Quantum Max Cut on a graph with 9 vertices and 16 edges

On 9 qubits, hᵢⱼ = (1 − SWAPᵢⱼ)/2 projects on a singlet. Bound the top eigenvalue λ of Σ hᵢⱼ over the 16 edges 1–2, 1–3, 1–9, 2–3, 2–7, 3–4, 3–5, 4–5, 4–6, 5–6, 5–7, 6–7, 6–8, 7–8, 7–9, 8–9.

Bounds are rounded outwards (lower ones down, upper ones up). Percentages come from the printed bounds, and the share of λ that the matching achieves is rounded down.

Any state's score bounds λ from below. A maximum cut, {1,4,5,7,8} | {2,3,6,9}, misses 2–3, 4–5, 5–7, 7–8, and scores 12/2 as a product state. Singlets on the matching 1–9, 3–5, 4–6, 7–8 leave 1/4 on the other edges, and score 4 + 12/4 = 7.

From above, a star of d edges has Σh ≤ (d+1)/2, so the positive parts of 2⟨h⟩ − 1 form a fractional matching. Its dual, yᵢ + yⱼ ≥ 1 with y = 1/2 on every vertex, gives λ ≤ (16 + 4.5)/2 = 10.25.

Squares of Hermitian operators are nonnegative, and expand by h² = h and {hᵢⱼ, hᵢₖ} = (hᵢⱼ + hᵢₖ − hⱼₖ)/2.
  (4 − 2(h₄₆ + h₅₆ + h₆₈) − h₆₇)² = 16 − 7(h₄₆ + h₅₆ + h₆₈) − 4h₆₇ − 2(h₄₅ + h₄₈ + h₅₈) − (h₄₇ + h₅₇ + h₇₈), weight 13
  (4 − 2(h₂₇ + h₅₇) − (h₆₇ + h₇₈ + h₇₉))² = 16 − 7(h₂₇ + h₅₇) − 4(h₆₇ + h₇₈ + h₇₉) − 2h₂₅ − (h₂₆ + h₂₈ + h₂₉ + h₅₆ + h₅₈ + h₅₉) − 0.5(h₆₈ + h₆₉ + h₈₉), weight 3
  (9 − 5h₂₇ − 4h₅₇ − 2h₆₇ − 3h₇₈ − h₇₉)² = 81 − 40h₂₇ − 34h₅₇ − 19h₆₇ − 27h₇₈ − 10(h₇₉ + h₂₅) − 5h₂₆ − 7.5h₂₈ − 2.5h₂₉ − 4h₅₆ − 6h₅₈ − 2h₅₉ − 3h₆₈ − h₆₉ − 1.5h₈₉, weight 2
  (5 − 3(h₁₉ + h₈₉) − 2h₇₉)² = 25 − 13.5(h₁₉ + h₈₉) − 10h₇₉ − 3(h₁₇ + h₇₈) − 4.5h₁₈, weight 7
  (3 − 2(h₁₂ + h₁₃ + h₂₃))² = 9 − 6(h₁₂ + h₁₃ + h₂₃), weight 17
  (3 − 2(h₃₄ + h₃₅ + h₄₅))² = 9 − 6(h₃₄ + h₃₅ + h₄₅), weight 17
The weighted sum is ≥ 0, with constant 13×16 + 3×16 + 2×81 + 7×25 + 17×9 + 17×9 = 899. Dropping non-edges, each coefficient of −h should reach 102:
  1–2: 17×6 = 102
  1–3: 17×6 = 102
  1–9: 7×13.5 = 94.5, short by 7.5
  2–3: 17×6 = 102
  2–7: 3×7 + 2×40 = 101, short by 1
  3–4: 17×6 = 102
  3–5: 17×6 = 102
  4–5: 13×2 + 17×6 = 128
  4–6: 13×7 = 91, short by 11
  5–6: 13×7 + 3×1 + 2×4 = 102
  5–7: 13×1 + 3×7 + 2×34 = 102
  6–7: 13×4 + 3×4 + 2×19 = 102
  6–8: 13×7 + 3×0.5 + 2×3 = 98.5, short by 3.5
  7–8: 13×1 + 3×4 + 2×27 + 7×3 = 100, short by 2
  7–9: 3×4 + 2×10 + 7×10 = 102
  8–9: 3×0.5 + 2×1.5 + 7×13.5 = 99, short by 3
Since h ≤ 1, λ ≤ (899 + 28)/102 < 9.0883.

Diagonalization certifies 8.29871 ≤ λ ≤ 8.29872. Measured from the lower end, the stars are 24% off and these squares 9.5%. At level k of a hierarchy, a semidefinite program finds the best sum of squares of degree-k polynomials in Paulis or swaps:
  Pauli level 1 (36 moments): λ ≤ 11.2285, 35% off
  swap level 1 (414 moments): λ ≤ 8.5226, 2.7% off
  Pauli level 2 (414 moments, 0.1 s): λ ≤ 8.4029, 1.3% off
  swap level 1 plus products of two edges (1532 moments, 2 s): λ ≤ 8.29872, <0.001% off

Uncertified ⟨h⟩ at swap level 1 (in brackets, the top eigenstate): 0.54 (0.47) on 1–2, 0.40 (0.36) on 1–3, 0.77 (0.82) on 1–9, 0.50 (0.51) on 2–3, 0.71 (0.75) on 2–7, 0.60 (0.59) on 3–4, 0.63 (0.70) on 3–5, 0.25 (0.10) on 4–5, 0.69 (0.73) on 4–6, 0.45 (0.48) on 5–6, 0.64 (0.57) on 5–7, 0.27 (0.26) on 6–7, 0.69 (0.67) on 6–8, 0.33 (0.34) on 7–8, 0.45 (0.49) on 7–9, 0.60 (0.48) on 8–9. The relaxation puts 12.181 on the 36 pairs within {1…9}, where a total spin ≥ 1/2 allows (9 − 1)(9 + 3)/8 = 12. That constraint alone gives 8.4826, closing 18% of the gap.

Total spin 9/2 scores 0. For each lower total spin S, the top eigenvalue, and its bound from swap level 1 with ⟨hS²⟩ = S(S+1)⟨h⟩ imposed:
  S = 7/2, irrep [8,1], dimension 9 − 1 = 8: 3.245; bound 3.256
  S = 5/2, irrep [7,2], dimension 36 − 9 = 27: 5.706; bound 5.815
  S = 3/2, irrep [6,3], dimension 84 − 36 = 48: 7.327; bound 7.553
  S = 1/2, irrep [5,4], dimension 126 − 84 = 42: 8.299; bound 8.481
Only S = 1/2 has a bound reaching λ.

By the printed squares alone, the matching achieves 7/9.0883 ≥ 77.0% of λ.